A moment bootstrap for the spinless t–V model on the square bilayer at n = 1/2

Spinless fermions move on an infinite two-dimensional lattice with sites A and B in each cell. Each cell's bonds, with the far end's cell offset in brackets, are of two types:
  α: A–A(1,0), B–B(1,0), A–A(0,1), B–B(0,1)
  β (between the layers): A–B
Each site has five bonds.

  H = Σ_bonds [−t T_ij + V q_i q_j],

with T_ij = c†_i c_j + h.c. and q_i = n_i − ½. Here t = 1 and V = −0.5. There are n = 1/2 fermions per site, or 1 per cell, and e is the ground-state energy per site. Which families of operators raise the lower bound on e most?

Bounds on e are rounded outwards (lower ones down, upper ones up), and a tiny safety margin can shift even round values. Gaps and percentages come from the rounded bounds.

For any operators O_a, the matrix ⟨O_a† O_b⟩ is positive semidefinite. The expectation values (moments) of a ground state averaged over the symmetries of H, particle–hole included, obey this. So the least energy of all symmetric moments that do, and that have the given density, is a lower bound, which a sum of squares certifies. Sites are named by position, so B10 is site B of cell (1,0). The equation of motion
  [c(A11), H] = −[c(A01) + c(A10) + c(B11) + c(A12) + c(A21)] − 0.5 [q(A01) + q(A10) + q(B11) + q(A12) + q(A21)] c(A11)
suggests which O to try.

Positive density matrices on single bonds, kept throughout, give e ≥ −2.1876. At that optimum the amplitudes g = ⟨c†_i c_j⟩ around a site have Σg² = 5 × 0.500² ≈ 1.250, above Pauli's limit ⟨n⟩(1 − ⟨n⟩) = 0.500 × 0.500 ≈ 0.250. Operators are taken from windows: those of radius 0 to 3, counted in bonds, around the sites A00 B00 A01 hold 3, 13, 31 and 57 sites. Taking as O every c_i and c†_i in the largest window gives −1.0254. With windows of radius 0, 1, 2 and 3 this bound is −1.8587, −1.0845, −1.0386 and −1.0254.

Upper bounds come from trial states. Uncorrelated sites, filled at random, have energy 0. A Hartree–Fock state with about equal densities on all sites gives e ≤ −0.8766. Separate strips holding 13/15 of the bonds, in matrix-product states of bond dimension 50, give e ≤ −0.8034. A gap is the distance from a lower bound to −0.8766, relative to the energy 0.8766 gained over the uncorrelated sites.

Each round now tries every remaining family and keeps the best. One-site operators fill the window of radius 3, and the others that of radius 2, which has 54 bonds. Here a pair i, j is a bond; a triple i, j, k is any three connected sites; l is two bonds from i. Adjoints are included. The 7-site ρ is the density matrix of the sites A00 B00 A01 B01 A10 B10 A11. Trials above a size limit were skipped. Each entry is the rise of the rounded lower bound, in percent of the distance 0.1488 from −1.0254 to the upper bound, and 0 stands for anything under 0.05.
family | new moments at first | round 1 | round 2 | round 3
{n_i, c†_i c_j} | 158 | 0.1 | 3.5 | kept
c_i c_j | 63 | 0 | 0 | 0
q_i c_j | 152 | 61.8 | kept | kept
q_i q_j | 62 | 0 | 0 | 0
c_i c_j c_k | 279 | 0 | 0 | 0
c†_i c_l | 402 | 0 | 0 | not tried
c_i c_l | 205 | 0 | 0 | 0
7-site ρ | 249 | 19.6 | 2.3 | 0.3
Once q_i c_j is in, the gain from {n_i, c†_i c_j} grows from 0.1% to 3.5%. Most of what 7-site ρ offered in round 1 is also supplied by q_i c_j. Most of what 7-site ρ offered in round 2 is also supplied by {n_i, c†_i c_j}.

In the ladder each row adds to those above it. The last columns are some uncertified means at one optimum. Sums and limits use their unrounded values.
added | moments | largest matrix | seconds for this solve alone | lower bound | gap | T_ij on α | q_i q_j on α | T_ij on β | q_i q_j on β | Σg² | Pauli's limit
bonds only | 4 | 2 | <0.1 | −2.1876 | 150% | 1.000 | −0.250 | 1.000 | −0.250 | 1.250 | 0.250
c_i | 22 | 57 | <0.1 | −1.0254 | 17% | 0.376 | 0.062 | 0.399 | 0.051 | 0.181 | 0.250
q_i c_j | 174 | 165 | 0.5 | −0.9334 | 6.5% | 0.368 | 0.009 | 0.374 | 0.006 | 0.170 | 0.250
{n_i, c†_i c_j} | 326 | 166 | 1 | −0.9282 | 5.9% | 0.371 | −0.00005 | 0.375 | −0.002 | 0.173 | 0.250
7-site ρ | 547 | 166 | 1 | −0.9277 | 5.8% | 0.371 | −0.001 | 0.374 | −0.003 | 0.173 | 0.250

From the bound −0.9277 after round 3, leaving out c_i costs 0.1986; q_i c_j costs 0.0684; {n_i, c†_i c_j} costs 0.0023; 7-site ρ costs 0.0005.

The gap 0.0511 of the best bound splits among the terms of H by the difference of their uncertified means:
term | coefficient per site | mean in the bound | in the best trial state | part of the gap
T_ij on α bonds | −2 | 0.3714 | 0.3636 | 0.016
q_i q_j on α bonds | −1 | −0.0012 | −0.0331 | 0.032
T_ij on β bonds | −0.5 | 0.3736 | 0.3832 | −0.005
q_i q_j on β bonds | −0.25 | −0.0029 | −0.0367 | 0.008

Result: −0.9277 ≤ e ≤ −0.8766, a gap of 5.8%.